The best order of 7 unequal line charges on a ring

7 classical particles move on a circle of radius 1: 3 of kind A (charge q = 1), 3 of kind B (charge q = 4) and 1 of kind C (charge q = 9). A pair at chord distance r adds −qq′ ln r. Find the order in the ground state, and enclose its energy E₀.

Bounds, including the cost of other orders, are rounded outwards (lower ones down, upper ones up), and the closest rival's energy down and its slack up. Percentages come from the printed bounds.

Clusters first. Each pair is best off diametrically opposite, which gives AA 3 × (−0.6931), AB 9 × (−2.7726), AC 3 × (−6.2383), BB 3 × (−11.0904), BC 3 × (−24.9533). So E₀ ≥ −153.88. The sum of a triple's three such pair energies has the minimum (certified as below) AAA −1.648 (×1), AAB −5.306 (×9), AAC −11.878 (×3), ABB −14.266 (×9), ABC −30.378 (×9), BBB −26.367 (×1), BBC −49.763 (×3). Each pair lies in 5 triples, and dividing the total by 5 gives E₀ ≥ −132.50. The 35 clusters of 4, divided by 10, give −117.46. The 21 clusters of 5, divided by 10, give −106.00.

In a fixed cyclic order a pair's angle θ stays between 0 and 2π, and with r = 2 sin(θ/2) its energy has a second derivative of at least (1/4)qq′. Under shifts δ with Σqδ = 0, the pairs' Taylor terms ½ × (1/4)qq′(δ − δ′)² add up to 3Σqδ², as Σq = 24. So trial angles with net torques G (per radian) bound their whole order by E ≥ E_trial − Σ (1/12)G²/q. Take ABABBAC at 0, 41.7, 81.4, 121, 182.6, 224.5, 292.3 degrees. For each later particle, a row gives the distance, the pair energy and the torque on that particle, each calculated from the angles.
A₁ | 0.7118, 1.359579, 5.2512 | 1.3042, −0.2655874, 0.5813 | 1.7407, −2.2171755, 1.1315 | 1.9995, −2.771559, −0.0454 | 1.8511, −0.6157698, −0.2046 | 1.114, −0.9719467, −6.7093
B₂ | 0.6791, 1.5478431, 5.54 | 1.2762, −3.902094, 9.6532 | 1.8847, −10.1402956, 2.8408 | 1.9994, −2.7713945, −0.0489 | 1.6323, −17.6390949, −12.7447
A₃ | 0.6775, 1.5575255, 5.5552 | 1.5455, −1.7413049, 1.6428 | 1.8972, −0.6403793, 0.1668 | 1.9277, −5.9070724, −1.2437
B₄ | 1.0241, −0.3808039, 13.4201 | 1.5706, −1.8059171, 1.5767 | 1.9942, −24.8494445, 1.3692
B₅ | 0.7151, 1.3412967, 5.2238 | 1.6353, −17.705641, 12.6741
A₆ | 1.1155, −0.9836457, 6.6967
particle | G | slack
A₁ | −0.0047 | 1.841×10⁻⁶
B₂ | 0.0108 | 2.430×10⁻⁶
A₃ | 0.0002 | 3.333×10⁻⁹
B₄ | −0.0261 | 1.419×10⁻⁵
B₅ | −0.0396 | 3.267×10⁻⁵
A₆ | 0.0171 | 2.437×10⁻⁵
C₇ | 0.0423 | 1.657×10⁻⁵
The rows' pair energies sum to −5.4824594 − 32.9050359 − 6.7312311 − 27.0361655 − 16.3643443 − 0.9836457. The minimum for ABABBAC is therefore in [−89.502974, −89.502881].

trial for ABABBAC | lower | upper | gap/(Σ_pairs qq′)
equal spacing | −93.7 | −86.1 | 3.4%
equilibrium rounded to 5° | −89.63 | −89.38 | 0.11%
equilibrium rounded to 1° | −89.510 | −89.498 | 0.0054%
equilibrium rounded to 0.1° | −89.502974 | −89.502881 | 4.2×10⁻⁵%
Here Σ_pairs qq′ = 222. Measured from the final upper bound, the cluster bounds leave 29%, 19%, 13% and 7.4%.

The closest rival, AABBBAC, taken at 0, 21.1, 60.7, 122.2, 184.1, 226.1, 293.9, has the torques −0.004, 0.0211, −0.0259, −0.0154, 0.0147, 0.0115, −0.002, so it can't go below its energy less its slack, −89.49450 − 0.00008 = −89.49458. Certifying all 10 orders (up to rotation and reflection) at their equilibria, in interval arithmetic, took 0.03 s.
rank | order | spacings, each to the nearest degree | E, at least
1 | ABABBAC | 42, 40, 40, 62, 42, 68, 68 | −89.502928
2 | AABBBAC | 21, 40, 62, 62, 42, 68, 66 | −89.49453
3 | ABABABC | 42, 40, 39, 39, 40, 92, 68 | −89.385
4 | AABBABC | 21, 39, 61, 40, 40, 92, 66 | −89.381
5 | AABABBC | 21, 39, 39, 40, 62, 92, 66 | −89.363
6 | AABBACB | 20, 38, 61, 42, 68, 92, 39 | −89.316
7 | AAABBBC | 20, 20, 38, 61, 63, 92, 65 | −89.298
8 | AABACBB | 20, 38, 42, 68, 92, 62, 38 | −89.297
9 | AABABCB | 20, 38, 39, 40, 92, 92, 39 | −89.193
10 | AAABBCB | 19, 19, 38, 62, 92, 92, 38 | −89.080
The first equilibrium's energy is at most −89.502927. So −89.502928 ≤ E₀ ≤ −89.502927, and the ground state is ABABBAC. Any inequivalent order costs at least 0.0083 more, about 0.0037% of Σ_pairs qq′.